Sums of squares for the XXZ chain in a transverse field

Each site n ∈ ℤ has a spin ½, with Pauli matrices Xₙ, Yₙ, Zₙ, and

H = Σₙ [YₙYₙ₊₁ + ZₙZₙ₊₁ + 0.75 XₙXₙ₊₁ − 1.5 Zₙ].

Bound the ground-state energy per site, e, by writing H as a constant plus squares.

Bounds are rounded outwards (lower ones down, upper ones up), but values after ≈ are rounded to the nearest. Gaps come from the printed numbers.

Term by term, e ≥ −4.25. Anticommuting terms do better: (Y₁Y₂ + 0.75X₂X₃ − 1.5Z₂)² = 3.8125, which leaves Z₁Z₂, so e ≥ −√3.8125 − 1 ≥ −2.953.

A square A†A has a nonnegative mean, and a Pauli string's lies in [−1, 1]. Write ≃ for equality once summed over translates.
A = 11 − 5Z₂ + 4X₁X₂ + 5Y₁Y₂ + 7Z₂Z₃ has A†A = 236 − 110Z₂ − 70Z₃ + 88X₁X₂ + 110Y₁Y₂ − 40Z₁Z₂ + 154Z₂Z₃ ≃ 236 − 180Z₁ + 88X₁X₂ + 110Y₁Y₂ + 114Z₁Z₂.
The summand of H is then ≃ (1/120) A†A − 59/30 + (1/60) X₁X₂ + (1/12) Y₁Y₂ + (1/20) Z₁Z₂, so e ≥ −59/30 − 1/60 − 1/12 − 1/20 = −127/60 ≈ −2.1167.

A better choice:
B = 4 − 5Z₂ − 5Z₃ − 4Z₄ − 2Z₅ + 3iY₁X₂ has B†B = 95 − 40Z₂ − 40Z₃ − 32Z₄ − 16Z₅ + 30Y₁Y₂ + 50Z₂Z₃ + 40Z₃Z₄ + 16Z₄Z₅ + 40Z₂Z₄ + 20Z₃Z₅ + 20Z₂Z₅ ≃ 95 − 128Z₁ + 30Y₁Y₂ + 106Z₁Z₂ + 60Z₁Z₃ + 20Z₁Z₄.
C = 8 − 2Z₂ − 2Z₃ + 5X₂X₃ + 5Y₂Y₃ − 4Z₂Z₃ + 4Z₃Z₄ − 4Z₁Z₃ has C†C = 170 + 16Z₁ − 16Z₂ − 16Z₃ − 16Z₄ + 32Z₁Z₂ + 120X₂X₃ + 120Y₂Y₃ − 106Z₂Z₃ + 64Z₃Z₄ − 64Z₁Z₃ − 32Z₂Z₄ − 32Z₁Z₄ + 16Z₁Z₂Z₃ − 16Z₂Z₃Z₄ ≃ 170 − 32Z₁ + 120X₁X₂ + 120Y₁Y₂ − 10Z₁Z₂ − 96Z₁Z₃ − 32Z₁Z₄.
D = 3Z₂ + 3Z₃ + 2X₂X₃ + 3Y₂Y₃ − 6Z₂Z₃ + 2Z₃Z₄ − 2Z₁Z₃ has D†D = 75 − 12Z₁ − 36Z₂ − 36Z₃ + 12Z₄ + 24Z₁Z₂ + 36X₂X₃ + 24Y₂Y₃ + 6Z₂Z₃ − 24Z₂Z₄ − 8Z₁Z₄ − 12Z₁Z₂Z₃ + 12Z₂Z₃Z₄ ≃ 75 − 72Z₁ + 36X₁X₂ + 24Y₁Y₂ + 30Z₁Z₂ − 24Z₁Z₃ − 8Z₁Z₄.
The summand of H is then ≃ 0.0096 B†B + 0.00568 C†C + 0.0012 D†D − 1.9676 − 0.00304 Z₁ + 0.0252 X₁X₂ + 0.0016 Y₁Y₂ + 0.0032 Z₁Z₂ − 0.00192 Z₁Z₃ − 0.00064 Z₁Z₄, so e ≥ −2.0032, after subtracting the sizes of the leftover strings.

Matrix-product states of bond dimension χ give e ≤ −1.716 (χ = 2), −1.761 (χ = 4), −1.767 (χ = 8) and −1.768 (χ = 16 to 32). From its unrounded means, the best has ⟨B†B⟩ = 10.98, ⟨C†C⟩ = 17.3 and ⟨D†D⟩ = 9.7. With their weights these contribute 0.105 + 0.098 + 0.012 = 0.215 to its excess of about 0.235 over −2.0032, and the leftover strings the rest. The best product state found has −1.281, which puts the correlation energy at about 0.487. Gaps to −1.768 below are fractions of that.

A semidefinite program finds the best squares built from all strings, of limited length, in a window of sites, with leftover terms of H bounded by their size:

most factors | most sites spanned | window | strings | e ≥ | gap | time
1 | 1 | 4 | 13 | −2.75001 | 202% | 0.02 s
1 | 1 | 12 | 37 | −2.75001 | 202% | 0.03 s
2 | 2 | 4 | 40 | −1.889 | 25% | 0.03 s
2 | 2 | 10 | 112 | −1.815 | 9.7% | 0.1 s
2 | 3 | 6 | 100 | −1.837 | 14% | 0.1 s
3 | 3 | 4 | 112 | −1.886 | 24% | 0.1 s
3 | 3 | 6 | 208 | −1.824 | 11% | 0.7 s
2 | 3 | 10 | 184 | −1.805 | 7.6% | 0.6 s
3 | 3 | 8 | 304 | −1.809 | 8.4% | 4 s
3 | 4 | 6 | 397 | −1.822 | 11% | 4 s

So −1.805 ≤ e ≤ −1.768. The lower bound comes from the row (2, 3, 10), by a separate certificate that is not printed. The row (2, 3, 10) falls from −1.805 to −1.817 when the squares may not use Yₙ anywhere, −1.816 without Xₙ, −1.810 without YₙZₙ₊₁, −1.810 without ZₙYₙ₊₁, −1.809 without Zₙ, −1.809 without ZₙXₙ₊₁, −1.809 without XₙZₙ₊₁ and −1.808 without YₙXₙ₊₁. Other strings, which it uses no more than these, were not tested.

uncertified mean | best row's optimum | trial state
YₙYₙ₊₁ | −0.635 | −0.613
ZₙZₙ₊₁ | −0.473 | −0.465
XₙXₙ₊₁ | −0.540 | −0.530
Zₙ | 0.194 | 0.195
ZₙZₙ₊₂ | 0.138 | 0.139
ZₙZₙ₊₃ | 0.001 | 0.016